Concavity in a coupling for the three-state quantum Potts model on a tetrahedron

The bonds ⟨ij⟩ are 1–2, 1–3, 1–4, 2–3, 2–4, 3–4. Each site has one of three colours. A bond with equal colours has energy J, and each change of one site's colour has amplitude −h. Bound the lowest eigenvalue E(J) over the whole range given, and at its midpoint the ground-state mean O of dH/dJ, which is the number of bonds with equal colours.
  (a) h = 1; −7 ≤ J ≤ −5
  (b) h = 1; −4 ≤ J ≤ 0
  (c) h = 2; 1 ≤ J ≤ 5
  (d) h = 1; −3 ≤ J ≤ −1

Bounds are rounded outwards (lower ones down, upper ones up). Percentages come from the rounded numbers as printed.

(a) No off-diagonal element is positive, so by Perron–Frobenius some ground state is nonnegative and has every symmetry. Up to the site permutations (1 2 3 4) and (1 2), and renaming the colours, the amplitudes (with their weights) are ψ₁ on AAAA (3), ψ₂ on AAAB (24), ψ₃ on AABB (18), ψ₄ on AABC (36). The weight w counts the configurations that share an amplitude. H is symmetric for the squared norm Σ wψ², and ⟨H⟩ = Σ wψ(Hψ)/Σ wψ². On the amplitudes, H acts as
  (Hψ)₁ = 6Jψ₁ − 8ψ₂
  (Hψ)₂ = −ψ₁ + (−1 + 3J)ψ₂ − 3ψ₃ − 3ψ₄
  (Hψ)₃ = −4ψ₂ + 2Jψ₃ − 4ψ₄
  (Hψ)₄ = −2ψ₂ − 2ψ₃ + (−4 + J)ψ₄

For any positive ψ, the lowest level is a weighted average of the entry-by-entry ratios Hψ/ψ, as the overlap of ψ with that nonnegative ground state shows. So the least ratio is a lower bound (Barta). Barta's bound at the two ends:
  at J = −7, ψ = (55, 3, 1, 1) gives Hψ = (−2334, −127, −30, −19) and E ≥ −2334/55 ≥ −42.44
  at J = −5, ψ = (52, 4, 1, 1) gives Hψ = (−1592, −122, −30, −19) and E ≥ −398/13 ≥ −30.62
A minimum of linear functions is concave, so in between E lies above the chord through these bounds: E ≥ −1.07 + 5.91J.

The trial state (15, 1, 0, 0) gives
  E ≤ [−360 − 384 + (4050 + 72)J]/(675 + 24) = (−744 + 4122J)/699,
so −36.530 ≤ E(−6) ≤ −36.44. The midpoint's ground state is a trial state at both ends, so E(midpoint ± s) ≤ E(midpoint) ± sO. Thus (−30.62 + 36.44) ≤ O ≤ (−36.44 + 42.44), or 5.820 ≤ O ≤ 6.000. Numerically (uncertified) E(−6) ≈ −36.480 and O ≈ 5.912, so the range is 3.0% of |O|.

(b) Now
  (Hψ)₁ = 6Jψ₁ − 8ψ₂
  (Hψ)₂ = −ψ₁ + (−1 + 3J)ψ₂ − 3ψ₃ − 3ψ₄
  (Hψ)₃ = −4ψ₂ + 2Jψ₃ − 4ψ₄
  (Hψ)₄ = −2ψ₂ − 2ψ₃ + (−4 + J)ψ₄

Barta's bound at the two ends:
  at J = −4, ψ = (50, 5, 2, 1) gives Hψ = (−1240, −124, −40, −22) and E ≥ −124/5 = −24.8
  at J = 0, ψ = (1, 1, 1, 1) gives Hψ = (−8, −8, −8, −8) and E ≥ −8
The chord gives E ≥ −8 + 4.2J.

The trial state (13, 3, 2, 1) gives
  E ≤ [−936 − 1800 − 576 − 504 + (3042 + 648 + 144 + 36)J]/(507 + 216 + 72 + 36) = (−3816 + 3870J)/831,
so −16.400 ≤ E(−2) ≤ −13.9. The ends then give (−8 + 13.9)/2 ≤ O ≤ (−13.9 + 24.8)/2, or 2.950 ≤ O ≤ 5.450. Numerically E(−2) ≈ −13.953 and O ≈ 4.571, so the range is 55% of |O|.

(c) Now
  (Hψ)₁ = 6Jψ₁ − 16ψ₂
  (Hψ)₂ = −2ψ₁ + (−2 + 3J)ψ₂ − 6ψ₃ − 6ψ₄
  (Hψ)₃ = −8ψ₂ + 2Jψ₃ − 8ψ₄
  (Hψ)₄ = −4ψ₂ − 4ψ₃ + (−8 + J)ψ₄

Barta's bound at the two ends:
  at J = 1, ψ = (28, 35, 38, 41) gives Hψ = (−392, −495, −532, −579) and E ≥ −99/7 ≥ −14.15
  at J = 5, ψ = (11, 24, 32, 47) gives Hψ = (−54, −184, −248, −365) and E ≥ −365/47 ≥ −7.77
The chord gives E ≥ −15.745 + 1.595J.

The trial state (5, 9, 11, 14) gives
  E ≤ [−2160 − 38448 − 36432 − 96768 + (450 + 5832 + 4356 + 7056)J]/(75 + 1944 + 2178 + 7056) = (−173808 + 17694J)/11253,
so −10.960 ≤ E(3) ≤ −10.72. The ends then give (−7.77 + 10.72)/2 ≤ O ≤ (−10.72 + 14.15)/2, or 1.475 ≤ O ≤ 1.715. Numerically E(3) ≈ −10.728 and O ≈ 1.575, so the range is 15% of |O|.

(d) Now
  (Hψ)₁ = 6Jψ₁ − 8ψ₂
  (Hψ)₂ = −ψ₁ + (−1 + 3J)ψ₂ − 3ψ₃ − 3ψ₄
  (Hψ)₃ = −4ψ₂ + 2Jψ₃ − 4ψ₄
  (Hψ)₄ = −2ψ₂ − 2ψ₃ + (−4 + J)ψ₄

Barta's bound at the two ends:
  at J = −3, ψ = (49, 7, 3, 2) gives Hψ = (−938, −134, −54, −34) and E ≥ −134/7 ≥ −19.15
  at J = −1, ψ = (58, 31, 25, 21) gives Hψ = (−596, −320, −258, −217) and E ≥ −31/3 ≥ −10.34
The chord gives E ≥ −5.935 + 4.405J.

The trial state (13, 3, 2, 1) gives
  E ≤ [−936 − 1800 − 576 − 504 + (3042 + 648 + 144 + 36)J]/(507 + 216 + 72 + 36) = (−3816 + 3870J)/831,
so −14.745 ≤ E(−2) ≤ −13.9. The ends then give (−10.34 + 13.9) ≤ O ≤ (−13.9 + 19.15), or 3.560 ≤ O ≤ 5.250. Numerically E(−2) ≈ −13.953 and O ≈ 4.571, so the range is 37% of |O|.